Moment hierarchy for the spin-1/2 XY model in a field on the plaquette square lattice, J = (0.8, 1), h = 0.8

Spins 1/2 with Pauli matrices X, Y, Z sit on the infinite plaquette square lattice. Its 2D cell has four sites (A1 to A4), and A2(0,−1) is A2 shifted by (0,−1) cells. Each cell's eight bonds form two symmetry classes:
class 1, J₁ = 0.8: A1–A2, A1–A4, A2–A3, A3–A4 (making squares)
class 2, J₂ = 1: A1–A2(0,−1), A1–A4(−1,0), A2–A3(−1,0), A3–A4(0,1) (making squares)
H = Σ J (XᵢXⱼ + YᵢYⱼ) − h Σ Zᵢ counts each bond once, with h = 0.8. Bound the ground-state energy per site, e.

Bounds and proved ranges are rounded outwards (lower ends down, upper ends up). Gaps and percentages come from the printed numbers.

Let t₁, t₂ be the means of ⟨XX + YY⟩ over each class and m that of ⟨Z⟩ over the sites. Then e = 0.8 t₁ + t₂ − 0.8 m. Averaged over spin rotations about z, a bond has ⟨XX⟩ = ⟨YY⟩ = t/2. Squares give a first bound. Products are symmetrized, so that anticommuting strings cancel, and a string outside H is bounded by ±1.
Call A1 site 0 and A2, A4, A2(0,−1), A4(−1,0) sites 1 to 4, with T₁ = X₀X₁+X₀X₂+Y₀Y₁+Y₀Y₂, T₂ = X₀X₃+X₀X₄+Y₀Y₃+Y₀Y₄ and T₃ = Z₀. For V = −3.7 − 0.5 T₁ − 0.6 T₂ + T₃,
  0 ≤ V² = 13.69 + 3.7 T₁ + 4.44 T₂ − 7.4 T₃ + 0.25 T₁² + 0.6 T₁T₂ − T₁T₃ + 0.36 T₂² − 1.2 T₂T₃ + T₃².
On average T₁ = 2t₁, T₂ = 2t₂, T₃ = m, T₁² ≤ 12, T₁T₂ ≤ 8, T₁T₃ = 0, T₂² ≤ 12, T₂T₃ = 0 and T₃² = 1, so 7.4 t₁ + 8.88 t₂ − 7.4 m ≥ −26.81.
Multiplying by 4/37 gives e ≥ −2.89838 + R, with the remainder R = 0.04 t₂. Since t₂ ≥ −2, R ≥ −0.08. So e ≥ −2.9784.

Any state bounds e from above. These repeat a unit along the given cell vectors, perhaps with commuting or disjoint gates on top, so that interval arithmetic can evaluate them on the infinite lattice.
optimized unit | repeated by | e ≤
four unentangled spins | (1,0) (0,1) | −1.8888
four spins with 8 commuting gates exp(−iθSᶻSᶻ), one a bond, in local axes | (1,0) (0,1) | −2.0200
one 16-site cluster | (2,0) (0,2) | −2.0143
one 16-site cluster joined by three 4-site gates | (2,0) (1,−2) | −2.0415

The matrix ⟨P†Q⟩ over any list of operators is positive semidefinite in every state. A ground state averaged over symmetries keeps its energy, so entries can be equated under translations and 8 point operations, and many vanish or coincide by spin symmetries and time reversal. Optimizing over the remaining entries, or moments, is a semidefinite program, whose dual certificate is verified in interval arithmetic. The list is centred on A1, with 1 included, and reach is the sum of an operator's sites' distances from the centre, in bonds. For example, with A1, A2, A2(0,−1), A4 as sites 0 to 3, the matrix's real part includes
P \ Q | X₀ | X₁ | X₂ | iZ₀Y₂ | iZ₀Y₃
X₀ | 1 | (1/2)t₁ | (1/2)t₂ | (1/2)t₂ | (1/2)t₁
X₁ | (1/2)t₁ | 1 | ⟨X₁X₂⟩ | 0 | 0
X₂ | (1/2)t₂ | ⟨X₁X₂⟩ | 1 | −⟨Z₀Z₂⟩ | 0
iZ₀Y₂ | (1/2)t₂ | 0 | −⟨Z₀Z₂⟩ | 1 | ⟨Y₂Y₃⟩
iZ₀Y₃ | (1/2)t₁ | 0 | 0 | ⟨Y₂Y₃⟩ | 1

rung | operators added (how many) | moments | e ≥ | relative gap to −2.0415 | uncertified t₁, t₂, m | seconds
1 | X, Y, Z to reach 1 (15); H's own bond strings to reach 1 (8) | 19 | −2.5511 | 25% | −1.38, −1.39, 0.06 | <0.1
2 | X, Y, Z to reach 3 (75); H's own bond strings to reach 3 (32) | 170 | −2.5506 | 25% | −1.39, −1.39, 0.06 | <0.1
3 | other Pauli strings on bonds to reach 1 (28) | 268 | −2.1623 | 5.9% | −1.08, −1.15, 0.18 | 0.1
4 | products of spins two steps apart to reach 2 (126) | 778 | −2.1196 | 3.8% | −1.06, −1.13, 0.18 | 0.7
5 | three-spin products to reach 2 (162) | 1225 | −2.1118 | 3.4% | −1.05, −1.13, 0.17 | 3
6 | X, Y, Z to reach 5 (183); H's own bond strings to reach 5 (72); other Pauli strings on bonds to reach 3 (112); three-spin products to reach 3 (486) | 5691 | −2.0847 | 2.1% | −1.04, −1.11, 0.18 | 75
Three-spin products live on connected triples.

Starting from rung 5's −2.1118, each group of operators is either dropped or extended by one shell, and the extensions' gains were used to choose rung 6:
operators | e ≥ if dropped | next reach (how many) | moments | e ≥ if extended
X, Y, Z | −2.1316 | 4 (123) | 2047 | −2.1017
H's own bond strings | −2.1127 | 5 (72) | 1907 | −2.1109
other Pauli strings on bonds | −2.1152 | 3 (112) | 1803 | −2.1043
products of spins two steps apart | −2.1440 | not run | – | –
three-spin products | −2.1196 | 3 (486) | 2691 | −2.1024
Dropping products of spins two steps apart costs most, 0.0322 or 46% of that rung's gap. Of the extensions that were run, that of X, Y, Z gains most, 0.0101 or 14% of that rung's gap. Adding other Pauli strings on bonds gained 0.3883 at first, but only 0.0034 of that is lost by dropping them now.

Rung 6 raises the −2.9784 worked out above to −2.0847, with a separate certificate that isn't printed. So −2.0847 ≤ e ≤ −2.0415, which is 0.1527 to 0.1959 below the unentangled state's −1.8888. Diagonalizing 16 sites with periods (2,0) (0,2) gives an uncertified −2.0941, which the lower bound rules out for the infinite lattice. Minimizing and maximizing a mean under rung 5 and e ≤ −2.0415 bounds it too.
symmetry-averaged mean | rung 6, uncertified | best trial state | proved range
t₁ | −1.037 | −1.008 | −1.216 to −0.824
t₂ | −1.112 | −1.085 | −1.270 to −0.928
m | 0.179 | 0.187 | −0.002 to 0.356
XX on A1–A3 (2 steps) | 0.450 | not run | 0.271 to 0.583
XX on A1–A3(−1,0) (2 steps) | 0.460 | not run | 0.355 to 0.552
XX on A1–A2(1,0) (3 steps) | −0.433 | not run | −0.540 to −0.247
XX on A1–A2(1,−1) (3 steps) | −0.435 | not run | not run
XX on A1–A1(1,1) (4 steps) | 0.431 | not run | not run

At other values of h, rung 5 and a state with commuting gates, its repeating unit and angles chosen afresh for each row, give these bounds, beside the rung's uncertified means:
h | e ≥ | e ≤ | relative gap | t₁ | t₂ | m | XX on A1–A3
0.2 | −2.0467 | −1.9500 | 5.0% | −1.08 | −1.17 | 0.04 | 0.47
0.4 | −2.0596 | −1.9639 | 4.9% | −1.08 | −1.16 | 0.09 | 0.47
0.6 | −2.0813 | −1.9872 | 4.7% | −1.07 | −1.15 | 0.13 | 0.46
1 | −2.1512 | −2.0624 | 4.3% | −1.03 | −1.10 | 0.22 | 0.45
1.2 | −2.1998 | −2.1145 | 4.0% | −1.01 | −1.07 | 0.27 | 0.44
1.6 | −2.3261 | −2.2487 | 3.4% | −0.94 | −0.99 | 0.37 | 0.42